The hyperfine ground state of a colour centre with 8 nuclei

A spin 1, S₁, has H = Σ A S₁·I (model values, MHz) with 1 × ¹⁴N (I = 1, A = 20), 1 × ¹³C (I = 1/2, A = 5), 3 × ¹³C (I = 1/2, A = 4) and 3 × ¹³C (I = 1/2, A = −3). Bound the lowest energy E₀.

Bounds are rounded outwards (lower ones down, upper ones up), term by term in the sums for δ. Errors come from the printed bounds.

E₀ is at least the sum of the minima of H's parts, and for spins a ≤ b a dot product lies between −a(b+1) and ab. Nucleus by nucleus, E₀ ≥ −20×1×(1 + 1) − 5×(1/2)×(1 + 1) − 3×4×(1/2)×(1 + 1) − 3×3×1×(1/2) = −61.5.

Call the groups' total spins S₂ to S₅. A star of bonds has no sign problem, so by Perron–Frobenius the ground state has each at its largest size, K = 1 for S₂, 1/2 for S₃, 3×1/2 = 3/2 for S₄ and 3×1/2 = 3/2 for S₅. Lieb–Mattis gives its total spin, S = |1 + 1/2 + 3/2 − 3/2 − 1| = 1/2. The collinear state gives E₀ ≤ −1×(20×1 + 5×1/2 + 4×3/2 + 3×3/2) = −33, and group by group E₀ ≥ −20×1×(1 + 1) − 5×(1/2)×(1 + 1) − 4×1×(3/2 + 1) − 3×1×(3/2) = −59.5.

Slice the couplings into nested layers, each with one coupling to a sum of spins S(…):
  15 S₁·S₂ ≥ −15×1×(1 + 1) = −30
  S₁·S(2,3) ≥ −1×1×(3/2 + 1) = −2.5
  4 S₁·S(2,3,4) ≥ −4×1×(3 + 1) = −16
  −3 S₁·S₅ ≥ −3×1×(3/2) = −4.5
So E₀ ≥ −53.

The negative couplings give at least −4.5, and the positive ones can be treated better. Split S₁ into 2 spins 1/2, and minimize each alone. For spin 1/2 and A > 0 the ground state has every group up and the central spin down, mixed with single flip-flops. Its energy is −ΣAK/2 − δ, where the secular equation reads δ = Σ A²K/(2ΣAK + 2δ − A). Here 2ΣAK = 57 and A²K = 20²×1 = 400, 5²×1/2 = 12.5, 4²×3/2 = 24. The right side falls with δ, so upper and lower bounds alternate, starting from half the largest A:
  δ ≤ 10 gives δ ≥ 400/57 + 12.5/72 + 24/73 ≥ 7.017 + 0.173 + 0.328 = 7.518
  δ ≥ 7.518 gives δ ≤ 400/52.036 + 12.5/67.036 + 24/68.036 ≤ 7.687 + 0.187 + 0.353 = 8.227
  δ ≤ 8.227 gives δ ≥ 400/53.454 + 12.5/68.454 + 24/69.454 ≥ 7.483 + 0.1826 + 0.3455 = 8.0111
  δ ≥ 8.0111 gives δ ≤ 400/53.0222 + 12.5/68.0222 + 24/69.0222 ≤ 7.5441 + 0.1838 + 0.3478 = 8.0757
So E₀ ≥ −4.5 − 2×(57/4 + 8.0757) = −49.1514.

From above, couple spins of sizes a and b to c (a ⊗ b → c), step by step. In a coupled state Sᵢ acts as gᵢS(X) (projection theorem), with g = 1 at first. Joining X to Y adds the energy G times the product S(X)·S(Y), where G = Σ A gᵢgⱼ over the bonds between them:
  Align S(1,5) to 5/2: g = 2/5 for spin 1 and 3/5 for spin 3/2, inner bonds −3×1.5 = −4.5.
  Align S(3,4) to 2: g = 1/4 for spin 1/2 and 3/4 for spin 3/2.
  S(1,5) with S₂, 5/2 ⊗ 1 → 3/2: product (3.75 − 8.75 − 2)/2 = −3.5, G = 20×(2/5) = 8, energy −28; g scales by (8.75 − 3.5)/3.75 = 7/5 and −2/5.
  S(1,2,5) with S(3,4), 3/2 ⊗ 2 → 1/2: product (0.75 − 3.75 − 6)/2 = −4.5, G = 5×(1/4)×(14/25) + 4×(14/25)×(3/4) = 2.38, energy −10.71.
So E₀ ≤ −4.5 − 28 − 10.71 = −43.21, with S = 1/2.

Diagonalizing 53 states certifies −46.893 ≤ E₀ ≤ −46.892 MHz. Measured from the upper end, and relative to the 13.892 that it gains below the collinear state, the errors are 105% for nuclei, 91% for groups, 44% for layers, 16% for δ and 27% for the coupled state. At total Sᶻ = 1/2, ⟨Sᶻ⟩ ≈ −0.250 for S₁, 0.267 for S₂, 0.231 for S₃, 0.749 for S₄ and −0.497 for S₅.